Moment hierarchy for the spin-1 Heisenberg model on the tetragonal lattice, J = (1, −0.3)

Spins 1 sit on the infinite tetragonal lattice (square layers in a simple stack). Its 3D cell has one site (A), and A(1,0,0) is A shifted by (1,0,0) cells. Each cell's three bonds form two symmetry classes:
class 1, J₁ = 1: A–A(1,0,0), A–A(0,1,0) (in a layer, making sheets)
class 2, J₂ = −0.3: A–A(0,0,1) (between layers, making chains)
H = Σ J Sᵢ·Sⱼ counts each bond once, with ħ = 1. Bound the ground-state energy per site, e.

Bounds and proved ranges are rounded outwards (lower ends down, upper ends up), and a tiny safety margin can shift even round values. Gaps and percentages come from the printed numbers.

Let c₁, c₂ be the means of ⟨S·S⟩ over each class. Then e = 2c₁ − 0.3 c₂. Adding angular momenta shows −c₂ ≥ −1 on a bond and 4c₁ ≥ −5 on a four-arm star (A, A(1,0,0), A(−1,0,0), A(0,1,0), A(0,−1,0)). Multiplying by 0.3 and 0.5 and summing gives e ≥ −2.8000.

Any state bounds e from above. These repeat a unit along the given cell vectors, perhaps with commuting or disjoint gates on top, so that interval arithmetic can evaluate them on the infinite lattice.
optimized unit | repeated by | e ≤
two unentangled spins | (1,1,0) (1,−1,0) (0,0,1) | −2.3 + 10⁻⁶
two spins with 6 commuting gates exp(−iθSᶻSᶻ), one a bond, in local axes | (1,1,0) (1,−1,0) (0,0,1) | −2.5307
one 10-site and one 2-site cluster | (2,0,−1) (1,1,2) (0,2,−1) | −2.4472
one 10-site and one 2-site cluster joined by two 3-site and three 2-site gates | (2,0,−1) (1,1,2) (0,2,−1) | −2.5251

The matrix ⟨P†Q⟩ over any list of operators is positive semidefinite in every state. A ground state averaged over symmetries keeps its energy, so entries can be equated under translations and 16 point operations, and many vanish or coincide by spin symmetries and time reversal. Optimizing over the remaining entries, or moments, is a semidefinite program, whose dual certificate is verified in interval arithmetic. The list is centred on A, with 1 included, and reach is the sum of an operator's sites' distances from the centre, in bonds. For example, with A, A(1,0,0), A(0,0,1) as sites 0 to 2, the matrix's real part, summed over components, includes
P \ Q | S₀ | S₁ | S₂ | iS₀×S₁ | iS₀×S₂
S₀ | 2 | c₁ | c₂ | −c₁ | −c₂
S₁ | c₁ | 2 | ⟨S₁·S₂⟩ | c₁ | 0
S₂ | c₂ | ⟨S₁·S₂⟩ | 2 | 0 | c₂
iS₀×S₁ | −c₁ | c₁ | 0 | 4 − c₁ − ⟨(S₀·S₁)²⟩ | 2⟨S₁·S₂⟩ − Re⟨(S₀·S₁)(S₀·S₂)⟩
iS₀×S₂ | −c₂ | 0 | c₂ | 2⟨S₁·S₂⟩ − Re⟨(S₀·S₁)(S₀·S₂)⟩ | 4 − c₂ − ⟨(S₀·S₂)²⟩

rung | operators added (how many) | moments | e ≥ | relative gap to −2.5307 | uncertified c₁, c₂ | seconds
1 | Sᵢ to reach 1 (7) | 6 | −4.6001 | 82% | −2.00, 2.00 | <0.1
2 | Sᵢ to reach 3 (63) | 49 | −4.6001 | 82% | −2.00, 2.00 | <0.1
3 | Sᵢ·Sⱼ on bonds to reach 5 (114) | 187 | −4.6001 | 82% | −2.00, 2.00 | 0.1
4 | Sᵢ×Sⱼ on bonds to reach 5 (114) | 447 | −2.6679 | 5.4% | −1.20, 0.90 | 0.8
5 | rank-2 SᵢSⱼ on bonds to reach 5 (114) | 447 | −2.6676 | 5.4% | −1.20, 0.90 | 0.9
6 | products of spins two steps apart to reach 2 (99) | 1002 | −2.6096 | 3.1% | −1.17, 0.87 | 2
7 | three-spin products to reach 2 (60) | 1096 | −2.6035 | 2.9% | −1.17, 0.86 | 3
8 | Sᵢ to reach 4 (129); Sᵢ·Sⱼ on bonds to reach 7 (264); Sᵢ×Sⱼ on bonds to reach 7 (264); rank-2 SᵢSⱼ on bonds to reach 7 (264) | 2404 | −2.5922 | 2.4% | −1.17, 0.86 | 25
Rank 2 is the symmetric traceless part of the tensor product, and pairs two steps apart get all three products. Three-spin products live on connected triples, as Sᵢ(Sⱼ·Sₖ) and Sᵢ·(Sⱼ×Sₖ). The levels of a bond require −c₂ ≥ −1, but rungs 1, 2 and 3 have −2.00, −2.00 and −2.00. Rung 4 has −0.90.

Starting from rung 7's −2.6035, each group of operators is either dropped or extended by one shell, and the extensions' gains were used to choose rung 8:
operators | e ≥ if dropped | next reach (how many) | moments | e ≥ if extended
Sᵢ | −2.6612 | 4 (129) | 1392 | −2.5978
Sᵢ·Sⱼ on bonds | −2.6138 | 7 (264) | 1438 | −2.6034
Sᵢ×Sⱼ on bonds | −2.6700 | 7 (264) | 1766 | −2.5957
rank-2 SᵢSⱼ on bonds | −2.6035 | 7 (264) | 2108 | −2.6035
products of spins two steps apart | −2.6174 | 4 (513) | 2542 | −2.5998
three-spin products | −2.6096 | 3 (180) | 1648 | −2.5995
Dropping Sᵢ×Sⱼ on bonds costs most, 0.0665 or 91% of that rung's gap. Of the extensions that were run, that of Sᵢ×Sⱼ on bonds gains most, 0.0078 or 11% of that rung's gap.

Rung 8 raises the −2.8000 worked out above to −2.5922, with a separate certificate that isn't printed. So −2.5922 ≤ e ≤ −2.5307, which is 0.2307 to 0.2922 below the unentangled state's −2.3. Quantum Monte Carlo on 1000 sites at temperature 1/20 gives an uncertified −2.5700 ± 0.0005, 36% of the way from the lower bound to the upper. Minimizing and maximizing a mean under rung 7 and e ≤ −2.5307 bounds it too.
symmetry-averaged mean | rung 8, uncertified | best trial state | proved range
c₁ | −1.167 | −1.130 | −1.188 to −1.118
c₂ | 0.860 | 0.900 | 0.517 to 0.982
S·S on A–A(1,1,0) (2 steps) | 0.935 | not run | 0.807 to 0.994
S·S on A–A(1,0,1) (2 steps) | −0.870 | not run | −1.026 to −0.515
S·S on A–A(1,1,1) (3 steps) | 0.855 | not run | 0.497 to 0.991
S·S on A–A(2,1,0) (3 steps) | −0.890 | not run | −1.054 to −0.640
S·S on A–A(2,1,1) (4 steps) | −0.858 | not run | not run

At other values of J₂, rung 7 and a state with commuting gates, its repeating unit and angles chosen afresh for each row, give these bounds, beside the rung's uncertified means:
J₂ | e ≥ | e ≤ | relative gap | c₁ | c₂ | S·S on A–A(1,1,0)
−0.9 | −3.1486 | −3.0825 | 2.1% | −1.15 | 0.94 | 0.96
−0.7 | −2.9626 | −2.8963 | 2.3% | −1.16 | 0.92 | 0.96
−0.5 | −2.7801 | −2.7122 | 2.5% | −1.16 | 0.90 | 0.95
−0.1 | −2.4397 | −2.3525 | 3.7% | −1.18 | 0.76 | 0.93
0.1 | −2.4399 | −2.3536 | 3.7% | −1.18 | −0.78 | 0.92
0.5 | −2.8073 | −2.7360 | 2.6% | −1.15 | −1.00 | 0.94